Two atoms in a one-dimensional trap with a point barrier

Atoms A and B of masses 1 and 3 move on a continuous line, each in a harmonic trap with ħ = ω = 1, at whose centre sits a fixed point barrier C. Pairs repel by gδ(x − x′), with g(AB) = 10, g(AC) = 3 and g(BC) = 10. E is the second level of odd parity.

Bounds are rounded outwards (lower ones down, upper ones up). Gaps come from the printed numbers.

In mass-scaled coordinates this is a plane oscillator, where a pair of reduced mass μ makes a δ line of strength γ = g√μ: 10√(3/4) = 8.6603 for AB, 3√1 = 3.0000 for AC and 10√3 = 17.321 for BC. Each ordering fills a wedge of angle φ, with cos²φ = (3/4) × 1/1² = 3/4 (30.00°) for BAC, cos²φ = (3/4) × 3/3² = 1/4 (60.00°) for ABC and φ = 90° for ACB. Free levels are 2, 2, 4, 4, 4, 4, 6, 6, …, and hard cores on all three pairs give 1 + 180°/60.00° in ABC, so 2 ≤ E ≤ 4.

In the free states with (1, 0) and (0, 1) quanta along and across AB, √π V = 8.6603 × [[1, 0], [0, 0]] + 3.0000 × [[3/4, 0.4330], [0.4330, 1/4]] + 17.321 × [[1/4, −0.4330], [−0.4330, 3/4]] ≈ [[15.241, −6.201], [−6.201, 13.741]], with eigenvalues 8.245 and 20.737, so first order estimates 2 + 20.737/√π = 13.700, beyond even the hard-core value.

Weinstein weakens each line by letting it act on only n Hermite modes. With G their free resolvent, each negative eigenvalue of 1/γ + G(ε) is a level lifted above ε. Take ε = 3.53 and the mode x exp(−x²/2), which leaves 2.03 for the motion across. On one line G = Γ(−0.765)/2Γ(−0.265) = 0.53810. Between lines whose directions differ by θ, √π G = Σⱼ C(2j, j) 4⁻ʲ cos²ʲ⁻¹θ (cos²θ − 2j sin²θ)/(2j + 2 − ε):
AB and AC, θ = 30.00°: √(3/4) × [−1/1.53 + (1/8)/0.47 − (9/128)/2.47 − (135/1024)/4.47 − 0.144/6.47 + …], so the whole series gives G = −0.25647
AB and BC, θ = 60.00°: √(1/4) × [−1/1.53 − (5/8)/0.47 − (33/128)/2.47 − (85/1024)/4.47 − 0.0246/6.47 + …], so G = −0.59556
AC and BC, θ = 180° − 90.00°: G = 0 at a right angle.
On AB, AC and BC, 1/γ + G = [[0.11547 + 0.53810, −0.25647, −0.59556], [−0.25647, 0.33333 + 0.53810, 0], [−0.59556, 0, 0.05774 + 0.53810]], with eigenvalues −0.0083, 0.824 and 1.31. Of two free levels under 3.53, one can stay, so E ≥ 3.53. At 3.58, [[0.739, −0.232, −0.635], [−0.232, 0.957, 0], [−0.635, 0, 0.682]] lifts zero of two, too few.

Rayleigh–Ritz with polynomials in each wedge's polar coordinates gives upper bounds. Gaps are relative to the shift from 2, about 1.83.
n | trial functions | lower | upper | gap | time
1 | hard cores | 3.53 | 4.00 | 26% | 0.12 s
2 | 18 | 3.823 | 3.908 | 4.6% | 0.14 s
4 | 60 | 3.83219 | 3.83288 | 0.038% | 0.19 s
8 | 126 | 3.832795 | 3.832865 | 0.0038% | 0.30 s
16 | 270 | 3.8328563 | 3.8328650 | 0.00048% | 0.69 s
32 | 432 | 3.8328636 | 3.8328650 | 7.7×10⁻⁵% | 2.2 s
So 3.8328636 ≤ E ≤ 3.8328650. Eight modes give 2.936 without AB (whose trial ⟨V⟩ is 0.110), 3.763 without AC (whose trial ⟨V⟩ is 0.008) and 3.238 without BC (whose trial ⟨V⟩ is 0.056).

The same methods enclose the other low levels of this symmetry.
level | free | bounds (lower at n = 8) | all cores hard
lowest | 2 | [2.822455, 2.822508] | 1 + 180°/90.00° ≈ 3.000 in ACB
third | 4 | [4.693729, 4.693760] | 3 + 180°/90.00° ≈ 5.000 in ACB
fourth | 4 | [4.80119, 4.80135] | 1 + 360°/90.00° ≈ 5.000 in ACB
fifth | 4 | [5.79097, 5.79132] | 3 + 180°/60.00° ≈ 6.000 in ABC
sixth | 4 | [5.965008, 5.965021] | 1 + 180°/30.00° ≈ 7.000 in BAC

Scaling all couplings:
g(AB), g(AC), g(BC) | lower at n = 16 | upper
1, 0.3, 1 | 2.7904978 | 2.7905013
5, 1.5, 5 | 3.653074 | 3.653085
20, 6, 20 | 3.9176512 | 3.9176585
100, 30, 100 | 3.9835362 | 3.9835425